Klein–Gordon levels of a spinless particle in the cut-off Coulomb potential, from both sides

In the continuum in two dimensions (ħ = c = 1, unit mass), (E − V)²ψ = (1 − ∇²)ψ with V = −0.4/(r + 0.2). Bound the lowest positive E for m = 0, |m| = 1 and |m| = 2. Errors are relative to the binding energy 1 − E.

Bounds are rounded outwards (lower ones down, upper ones up). Errors come from the printed numbers.

In each sector, and for any φ(r), completing a square gives 1 − ∇² ≥ M = 1 + φ′ + (2|m| + 1)φ/r − φ². A solution needs (E − V)² ≥ M somewhere, and V ≤ 0, so E ≥ inf L with L = V + √M. From above, a trial energy E < 1 is at or above the level once ⟨(E − V)²⟩ ≥ 1 + ⟨p²⟩ in some state, so any reduced radial function u gives E ≤ ⟨V⟩ + √(1 + ⟨p²⟩ − ⟨V²⟩ + ⟨V⟩²). From a simple start, and with coefficients from convex optimization, each step adds the term that does best and can be rounded and proved in interval arithmetic, with near ties going to the shorter formula. A few of the others, picked by rank, are compared with it, using unrounded and uncertified optima. The tables give L at a few radii, the lower bound's error, and the time to round and prove it. Errors are measured from the middle of a validated node count's interval.

Take m = 0.
1. With φ = 0.6, M = 0.6/r + 0.64 and L ≥ 0.778, tightest at r ≈ 0.76.
2. Adding r/(0.2 + r) removes 69% of the error. That gain would be 85% as large with e^(−2r) and 25% with r e^(−0.2r). With φ = 0.2 + 0.395r/(0.2 + r), M = 0.2/r + 0.96 + 0.79/(0.2 + r) − 0.158r/(0.2 + r) − 0.395r/(0.2 + r)² − 0.156025r²/(0.2 + r)² and L ≥ 0.803, tightest at r ≈ 0.42 and ∞.
3. Adding r/(0.5 + r) removes 98% of the error. That gain would be 91% as large with 1/(1 + r) and 51% with r/√(0.25 + r²). With φ = 0.004 + 0.7431r/(0.2 + r) − 0.1661r/(0.5 + r), φ′ + φ/r = 0.004/r + 3.7155(2 + 5r)/(1 + 5r)² − 0.6644(1 + r)/(1 + 2r)² and L ≥ 0.81388, tightest at r ≈ 0.093, 0.87 and ∞.
4. Adding e^(−5r) removes 65% of the error. That gain would be 86% as large with r/(4 + r²) and 26% with 1/(1 + r). With φ = −0.01 + 0.7715r/(0.2 + r) − 0.1807r/(0.5 + r) + 0.01032e^(−5r), φ′ + φ/r = −0.01/r + 3.8575(2 + 5r)/(1 + 5r)² − 0.7228(1 + r)/(1 + 2r)² + 0.01032(1/r − 5)e^(−5r) and L ≥ 0.81404, tightest at r ≈ 0.56, 1.3 and ∞.
A node count gives 0.8141259 < E < 0.8141260.
step | L(0.1) | L(0.52) | L(1.4) | L(2.8) | L(6) | error | time
1 | 1.243 | 0.784 | 0.784 | 0.791 | 0.796 | 19% | 10 ms
2 | 0.922 | 0.805 | 0.810 | 0.809 | 0.807 | 6.0% | 60 ms
3 | 0.81390 | 0.81406 | 0.81400 | 0.81422 | 0.81423 | 0.13% | 0.2 s
4 | 0.815015 | 0.814042 | 0.814049 | 0.814148 | 0.814209 | 0.046% | 0.3 s
u = √r e^(−0.52r) has ⟨p²⟩ = 0.2704, ⟨V⟩ ≈ −0.28915 and ⟨V²⟩ ≈ 0.13341, so the root is about 1.10481 and E ≤ 0.8157 (0.85%). u = √r e^(−0.548√(r² + 0.09)) has ⟨p²⟩ ≈ 0.2718346, ⟨V⟩ ≈ −0.2922035 and ⟨V²⟩ ≈ 0.1330711, so the root is about 1.1064115 and E ≤ 0.814208 (0.044%). The Schrödinger level, near 0.8402 with its rest mass, is too high by about 14%.

Take |m| = 1. As V ≥ −0.4/r, N = ½ + √(1 − 0.16) ≈ 1.41652 gives E ≥ N/√(N² + 0.16) ≥ 0.9623 (12%).
1. With φ = 0.2574, M = 0.7722/r + 0.93374524 and L ≥ 0.96623, tightest at r ≈ 5.9.
2. Adding r/√(1 + r²) removes 73% of the error. That gain would be 76% as large with e^(−0.5r). With φ = 0.216 + 0.041r/√(1 + r²), M = 0.648/r + 0.953344 + 0.164/√(1 + r²) − 0.017712r/√(1 + r²) − 0.001681r²/(1 + r²) − 0.041r²/(1 + r²)^(3/2) and L ≥ 0.966327, tightest at r ≈ 6.7.
3. Adding r/(4 + r²) removes 66% of the error. That gain would be 99% as large with r/√(25 + r²). With φ = 0.219 + 0.03822r/√(1 + r²) − 0.0029r/(4 + r²), φ′ + 3φ/r = 0.657/r + 0.03822(4 + 3r²)/(1 + r²)^(3/2) − 0.0058(8 + r²)/(4 + r²)² and L ≥ 0.966351, tightest at r ≈ 5.8 and ∞.
A node count gives 0.966363367 < E < 0.966363368.
step | L(2) | L(3.9) | L(7) | L(12) | L(20) | error | time
1 | 0.96703 | 0.96627 | 0.96624 | 0.96626 | 0.96628 | 0.40% | 20 ms
2 | 0.966586 | 0.966367 | 0.966327 | 0.966344 | 0.966365 | 0.11% | 90 ms
3 | 0.966386 | 0.966354 | 0.966352 | 0.966353 | 0.966353 | 0.037% | 0.2 s
u = r^(3/2) e^(−0.26r) has ⟨p²⟩ = 0.0676, ⟨V⟩ ≈ −0.06602561 and ⟨V²⟩ ≈ 0.00611301, so the root is about 1.03239836 and E ≤ 0.9663728 (0.028%). u = r^1.51 e^(−0.258r) has ⟨p²⟩ ≈ 0.065686722, ⟨V⟩ ≈ −0.065135168 and ⟨V²⟩ ≈ 0.005939685, so the root is about 1.031498729 and E ≤ 0.96636357 (0.00060%).

Take |m| = 2. As V ≥ −0.4/r, N = ½ + √(4 − 0.16) ≈ 2.45959 gives E ≥ N/√(N² + 0.16) ≥ 0.98703 (3.3%).
1. With φ = 0.15797, M = 0.78985/r + 0.9750454791 and L ≥ 0.9874405, tightest at r ≈ 17.
2. Adding r/√(4 + r²) removes 90% of the error. That gain would be 80% as large with e^(−0.2r). With φ = 0.15244 + 0.00552r/√(4 + r²), M = 0.7622/r + 0.9767620464 + 0.03312/√(4 + r²) − 0.0016829376r/√(4 + r²) − 0.0000304704r²/(4 + r²) − 0.00552r²/(4 + r²)^(3/2) and L ≥ 0.98744329, tightest at r ≈ 16.
A node count gives 0.987443597 < E < 0.987443599.
step | L(6) | L(11) | L(18) | L(27) | L(40) | error | time
1 | 0.9874759 | 0.9874426 | 0.9874406 | 0.9874414 | 0.9874422 | 0.025% | 30 ms
2 | 0.98744518 | 0.98744361 | 0.98744331 | 0.98744359 | 0.98744400 | 0.0025% | 0.1 s
u = r^(5/2) e^(−0.16r) has ⟨p²⟩ = 16/625 = 0.0256, ⟨V⟩ ≈ −0.02519887 and ⟨V²⟩ ≈ 0.00078581, so the root is about 1.01264464 and E ≤ 0.9874458 (0.018%). u = r^2.51 e^(−0.159r) has ⟨p²⟩ ≈ 0.025080059, ⟨V⟩ ≈ −0.024945956 and ⟨V²⟩ ≈ 0.000769476, so the root is about 1.012389690 and E ≤ 0.98744374 (0.0011%).

Without the node counts, the best bounds above put the steps from one of these levels to the next between 0.15214 and 0.15233, and between 0.021079 and 0.021093.